Bazley's projection for a perturbed oscillator in three dimensions

(a) A particle in three dimensions has H = −∇² + V with V = V₀ + P, V₀ = 4r² and P = 4/(r² + 2)² (ħ²/2m = 1). E₀ is its lowest energy. Bound E₀ from below using only matrix elements of 1/P.
(b) E₀ is its lowest energy with angular momentum ℓ = 1. The rest is as in (a).

Bounds are rounded outwards (lower ones down, upper ones up). Gaps and percentages come from the rounded numbers as printed.

(a) The ground state has no node, so work among radial states. Here ∇²ψ = ψ″ + 2ψ′/r, with weight r².

With V₀ alone the levels are eₙ = 2(4n + 3), so E₀ ≥ 6. As P > 0, Cauchy–Schwarz gives P ≥ Σ|φᵢ⟩(M⁻¹)ᵢⱼ⟨φⱼ| over the first few eigenfunctions, with Mᵢⱼ = (φᵢ, φⱼ/P). This leaves all other levels unmoved. Here 1/P = r⁴/4 + r² + 1. In units of ‖φ₀‖², integrals are averages over e^(−2r²), with ⟨rⁿ⁺²⟩/⟨rⁿ⟩ = (n + 3)/4.

Start with φ₀ = e^(−r²):
  M₀₀ = ⟨1 + r² + r⁴/4⟩ = 1 + 3/4 + 15/64 = 127/64
The lowest level moves to 6 + 64/127 = 826/127, which is under e₁ = 14 and so bounds E₀.

Add φ₁ = (1 − 4r²/3)e^(−r²), of energy 14 and squared norm 2/3:
  M₀₁ = ⟨1 − r²/3 − 13r⁴/12 − r⁶/3⟩ = 1 − 1/4 − 65/64 − 35/64 = −13/16
  M₁₁ = ⟨1 − 5r²/3 − 23r⁴/36 + 10r⁶/9 + 4r⁸/9⟩ = 1 − 5/4 − 115/192 + 175/96 + 105/64 = 251/96
On this span the operator is diag(e) + M⁻¹diag(‖φ‖²) = [[182990/27821, 3328/27821], [4992/27821, 397622/27821]]. Its characteristic equation 27821E² − 580612E + 2614724 = 0 has no root below 6.574, which is under e₂ = 22 and so bounds E₀.

Upper bound. Take ψ = (2 + r²)φ with φ = e^(−5r²/4), where the prefactor cancels the denominator of P. Averaging over the normalized φ², ⟨rⁿ⁺²⟩/⟨rⁿ⟩ = (n + 3)/5, so ⟨r²⟩ = 3/5, ⟨r⁴⟩ = 3/5 and ⟨r⁶⟩ = 21/25. Then
  norm = ⟨r⁴ + 4r² + 4⟩ = 3/5 + 12/5 + 4 = 7
  kinetic = ⟨25r⁶/4 + 15r⁴ + 9r²⟩ = 21/4 + 9 + 27/5 = 393/20
  potential = ⟨4r⁶ + 16r⁴ + 16r² + 4⟩ = 84/25 + 48/5 + 48/5 + 4 = 664/25
and E₀ ≤ (393/20 + 664/25)/7 = 4621/700 < 6.6015.

So 6.5740 ≤ E₀ ≤ 6.6015, a gap of 4.7% of the shift that P causes (0.588). Numerically (uncertified) E₀ ≈ 6.58789. On the same scale the lower bounds 6.0000, 6.5039 and 6.5740 miss it by 100%, 14% and 2.4%, and the upper by 2.3%.

(b) Writing ψ = rYf(r), with Y a spherical harmonic, makes f a radial function in 5 dimensions, with ∇²f = f″ + 4f′/r and weight r⁴.

With V₀ alone the levels are eₙ = 2(4n + 5), so E₀ ≥ 10. Here 1/P = r⁴/4 + r² + 1. In units of ‖φ₀‖², integrals are averages over e^(−2r²), with ⟨rⁿ⁺²⟩/⟨rⁿ⟩ = (n + 5)/4.

Start with φ₀ = e^(−r²):
  M₀₀ = ⟨1 + r² + r⁴/4⟩ = 1 + 5/4 + 35/64 = 179/64
The lowest level moves to 10 + 64/179 = 1854/179, which is under e₁ = 18 and so bounds E₀.

Add φ₁ = (1 − 4r²/5)e^(−r²), of energy 18 and squared norm 2/5:
  M₀₁ = ⟨1 + r²/5 − 11r⁴/20 − r⁶/5⟩ = 1 + 1/4 − 77/64 − 63/64 = −15/16
  M₁₁ = ⟨1 − 3r²/5 − 71r⁴/100 + 6r⁶/25 + 4r⁸/25⟩ = 1 − 3/4 − 497/320 + 189/160 + 693/320 = 327/160
On this span the operator is diag(e) + M⁻¹diag(‖φ‖²) = [[172086/16511, 1280/16511], [3200/16511, 903050/49533]]. Its characteristic equation 49533E² − 1419308E + 9411300 = 0 has no root below 10.42, which is under e₂ = 26 and so bounds E₀.

Upper bound. Take f = (2 + r²)φ with φ = e^(−5r²/4), where the prefactor cancels the denominator of P. Averaging over the normalized φ², ⟨rⁿ⁺²⟩/⟨rⁿ⟩ = (n + 5)/5, so ⟨r²⟩ = 1, ⟨r⁴⟩ = 7/5 and ⟨r⁶⟩ = 63/25. Then
  norm = ⟨r⁴ + 4r² + 4⟩ = 7/5 + 4 + 4 = 47/5
  kinetic = ⟨25r⁶/4 + 15r⁴ + 9r²⟩ = 63/4 + 21 + 9 = 183/4
  potential = ⟨4r⁶ + 16r⁴ + 16r² + 4⟩ = 252/25 + 112/5 + 16 + 4 = 1312/25
and E₀ ≤ (183/4 + 1312/25)/(47/5) = 209/20 = 10.45.

So 10.420 ≤ E₀ ≤ 10.450, a gap of 6.9% of the shift that P causes (0.435). Numerically (uncertified) E₀ ≈ 10.4348. On the same scale the lower bounds 10.000, 10.357 and 10.420 miss it by 100%, 18% and 3.4%, and the upper by 3.5%.